7 to 400 bosons with springs and a Gaussian force in one dimension

N identical bosons move in the one-dimensional continuum at zero total momentum, with H = Σpᵢ²/2m + Σv(rᵢⱼ) and
v(r) = r² + 30 exp(−r²).
Units are ħ = m = 1. Bound ε, the ground-state energy divided by the number of pairs N(N − 1)/2, for N = 7, 20, 80 and 400.

Bounds are rounded outwards (lower ones down, upper ones up), as are the terms that add up to them. Percentages come from the printed numbers.

H is the sum over pairs of h = ap² + v with a = 2/N, so ε is at least h's lowest level (Hall–Post). Averaging over triples or quadruples instead needs the ground state of three or four bosons with ħ²/m = 3a/2 or 2a, which Temple's inequality can enclose. A real state also has a structure factor S(q) = 1 + (N − 1)⟨exp(iq·r)⟩ ≥ 0, which the pair problem ignores. Any φ with a positive Fourier transform makes use of it: Σφ(rᵢⱼ) ≥ −Nφ(0)/2, so ε is at least the lowest level of h − φ, less φ(0)/(N − 1). For φ = Σc exp(−(r/b)²) the condition is Σcb exp(−b²q²/4) > 0, which is checked for all q. From above, a Gaussian in which r has variance s gives ε ≤ a/4s + s + 30/√(1 + 2s), and a Hartree state puts every particle in one even orbital of freer shape.

N = 7. At a ≈ 0.2857, ε ≥ 5.75. Three bosons could give at most 24.16/3, but no gain was certified. Four bosons could give at most 58.30/6, but no gain was certified. The lowest level of h has S(1.58) ≈ −4.21, which no real state can have. With φ = 58.9 exp(−(r/1.3)²) − 42.5 exp(−(r/1.8)²), ε ≥ 11.31 − 16.4/6 ≥ 8.57 (0.2 s). With φ = 82.3 exp(−(r/1.5)²) − 87.2 exp(−(r/2.1)²) + 18.9 exp(−(r/3)²) + 0.9 exp(−(r/4.3)²), ε ≥ 12.08 − 14.9/6 ≥ 9.59 (0.5 s). With six Gaussians, ε ≥ 12.29 − 14.8/6 ≥ 9.82 (0.8 s). At s = 4.34, ε ≤ 0.02 + 13.99 = 14.01, and the Hartree state gives 13.60.

N = 20. At a = 0.1, ε ≥ 5.21. Three bosons could give at most 22.44/3, but no gain was certified. Four bosons could give at most 55.21/6, but no gain was certified. The lowest level of h has S(1.62) ≈ −16.4, which no real state can have. With φ = 65 exp(−(r/1.2)²) − 45.8 exp(−(r/1.7)²), ε ≥ 11.08 − 19.2/19 ≥ 10.06 (0.4 s). With φ = 19.6 exp(−(r/1.1)²) + 53.5 exp(−(r/1.6)²) − 73.9 exp(−(r/2.2)²) + 17.5 exp(−(r/3.2)²), ε ≥ 12.06 − 16.7/19 ≥ 11.18 (0.7 s). With six Gaussians, ε ≥ 12.49 − 17.3/19 ≥ 11.57 (1.3 s). At s = 4.33, ε ≤ 0.01 + 13.99 = 14.00, and the Hartree state gives 13.58.

N = 80. At a = 0.025, ε ≥ 4.80. Three bosons could give at most 21.23/3, but no gain was certified. Four bosons could give at most 53.18/6, but no gain was certified. The lowest level of h has S(1.66) ≈ −74.7, which no real state can have. With φ = 65.4 exp(−(r/1.2)²) − 46.1 exp(−(r/1.7)²), ε ≥ 10.84 − 19.3/79 ≥ 10.59 (0.7 s). With φ = 21.7 exp(−(r/1.1)²) + 50.9 exp(−(r/1.6)²) − 74.6 exp(−(r/2.2)²) + 19 exp(−(r/3.1)²), ε ≥ 11.89 − 17/79 ≥ 11.67 (1.4 s). With six Gaussians, ε ≥ 12.42 − 17.7/79 ≥ 12.19 (1.7 s). At s = 4.33, ε ≤ 0.01 + 13.99 = 14.00, and the Hartree state gives 13.57.

N = 400. At a = 0.005, ε ≥ 4.58. The lowest level of h has S(1.68) ≈ −390, which no real state can have. With φ = 65.7 exp(−(r/1.2)²) − 46.3 exp(−(r/1.7)²), ε ≥ 10.66 − 19.4/399 ≥ 10.61 (0.9 s). With φ = 22.1 exp(−(r/1.1)²) + 50.5 exp(−(r/1.6)²) − 74.5 exp(−(r/2.2)²) + 19 exp(−(r/3.1)²), ε ≥ 11.72 − 17.1/399 ≥ 11.67 (1.4 s). With six Gaussians, ε ≥ 12.36 − 17.7/399 ≥ 12.31 (3.1 s). At s = 4.33, ε ≤ 0.01 + 13.99 = 14.00, and the Hartree state gives 13.57.

Summary. The Hall–Post gap runs up to the Hartree bound, so it includes that state's own error. It is relative to the Hartree state's height above min v ≈ 4.40, and the next column gives the share of it that this step closes.
N | Hall–Post gap | φ | energy per particle
7 | 85% | 52% | [29.46, 40.80]
20 | 91% | 76% | [109.9, 129.1]
80 | 96% | 84% | [481.5, 536.1]
400 | 98% | 86% | [2455, 2708]